Four pairs in 8 levels of a rectangular box, with two bands

A grain has 8 twofold levels at ε₁, …, ε₈ = 0, 1.2, 2.6, 3.6, 3.8, 5.4, 6.8, 7. With b_i† creating a pair in level i and n_i = b_i†b_i = 0 or 1, H = Σ 2ε_i n_i − Σ G_ij b_i†b_j, where G_ij = 0.5 among odd levels, 0.25 among even ones and 0.1 between the two. Bound the lowest energy E of 8 electrons that are all paired (70 states).

Bounds are rounded outwards (lower ones down, upper ones up). Gaps come from the printed numbers.

The best single filling of four levels gives E ≤ 14.8 − 1.5 = 13.3. Second-order perturbation theory lowers that by 0.5²/2.4 + 0.1²/0.15 + 0.5²/7.6 + 0.5²/8.4 + … (16 terms) ≈ 0.300, to 13.000, which the bounds below show to be over E. ⟨H⟩ is linear in the positive matrix P_ij = ⟨b_i†b_j⟩ of trace 4, and a single pair's energies are ≥ −0.63, 2.12, 4.63, 6.92, …, so E ≥ 4·(−0.63) = −2.52. Yang's cap of 4·5/8 = 5/2 on P's eigenvalues gives E ≥ (5/2)·(−0.63) + (3/2)·2.12 ≥ 1.60.

Projected BCS gives E ≤ 12.9888 and diagonalization gives E ≤ 12.9563, a gain of 0.3437 on the single filling, and gaps are shares of that. Minimizing ⟨H⟩ under more and more conditions that every state obeys (⪰ 0 marks a Gram matrix) gives lower bounds:
(1) P ⪰ 0, ⟨n_i⟩ ≤ 1 and Σ⟨n_i⟩ = 4 (36 moments, 20 ms): E ≥ 9.0760, gap 1129%. This optimum has |P(1,2)| = 1.00, above √((1 − ⟨n₁⟩)(1 − ⟨n₂⟩)) = √((1 − 1.00)(1 − 1.00)), which (2) forbids.
(2) Holes, ⟨b_i b_j†⟩ ⪰ 0 (36 moments, 20 ms): E ≥ 12.9477, gap 2.5%.
(3) Positive density matrices for all 28 sets of two levels (64 moments, 0.1 s): E ≥ 12.9477, no gain to these digits.
(4) ⟨n_i n_j⟩ ⪰ 0 and Σ_j ⟨n_i n_j⟩ = 4⟨n_i⟩ (64 moments, 0.1 s): E ≥ 12.9499, gap 1.9%. This optimum violates (5), with the eigenvalue −0.0037 at k = 4.
(5) The 16 matrices ⟨m b_i†b_j + (1 − m) b_j b_i†⟩ ⪰ 0, with m = n_k or 1 − n_k and i, j ≠ k (64 moments, 0.1 s): E ≥ 12.9507, gap 1.6%.
(6) Both halves of (5) separately, with Σ_(k≠i,j) ⟨n_k b_i†b_j⟩ = 3 P_ij for i ≠ j (232 moments, 0.2 s): E ≥ 12.9534, gap 0.84%.
At (5), dropping (2) gives 12.9312, (3) gives 12.9477 and (4) gives 12.9507.

Some of the moments at some of these optima (uncertified), beside the trial states':
optimum | (1) | (2) | (4) | (6) | projected BCS | diagonalization
⟨n₁⟩ | 1.00 | 0.99 | 0.99 | 0.99 | 0.99 | 0.99
⟨n₂⟩ | 1.00 | 1.00 | 1.00 | 1.00 | 1.00 | 1.00
⟨n₃⟩ | 1.00 | 0.95 | 0.95 | 0.95 | 0.95 | 0.95
⟨n₄⟩ | 0.21 | 0.81 | 0.82 | 0.81 | 0.84 | 0.82
⟨n₅⟩ | 0.72 | 0.24 | 0.23 | 0.23 | 0.21 | 0.23
⟨n₆⟩ | 0.02 | 0.01 | 0.01 | 0.01 | 0.01 | 0.01
⟨n₇⟩ | 0.05 | 0.01 | 0.01 | 0.01 | 0.01 | 0.01
⟨n₈⟩ | 0.01 | 0.003 | 0.003 | 0.003 | 0.003 | 0.003
P(4,1) | 0.45 | 0.04 | 0.04 | 0.04 | 0.04 | 0.04
P(4,3) | 0.45 | 0.10 | 0.10 | 0.10 | 0.09 | 0.09
P(4,5) | 0.39 | 0.38 | 0.37 | 0.37 | 0.34 | 0.36
P(4,6) | 0.06 | 0.08 | 0.08 | 0.08 | 0.07 | 0.08
P(4,8) | 0.04 | 0.04 | 0.04 | 0.04 | 0.04 | 0.04
P's top eigenvalue | 4.00 | 1.21 | 1.20 | 1.20 | 1.19 | 1.20

In all, E is 12.9534 to 12.9563, with the lower bound from step (6), whose own certificate isn't printed. Other sectors are bounded by separate runs of step (6) and of the trial states. A single electron added to level 5 blocks it and brings ε = 3.8, for an energy of 16.9972 to 16.9974, while 4 pairs have 12.9534 to 12.9563 and 5 have 20.2381 to 20.2386. The first minus the mean of the other two, an odd–even difference, is 0.3997 to 0.4017, so an unpaired electron in this level costs energy.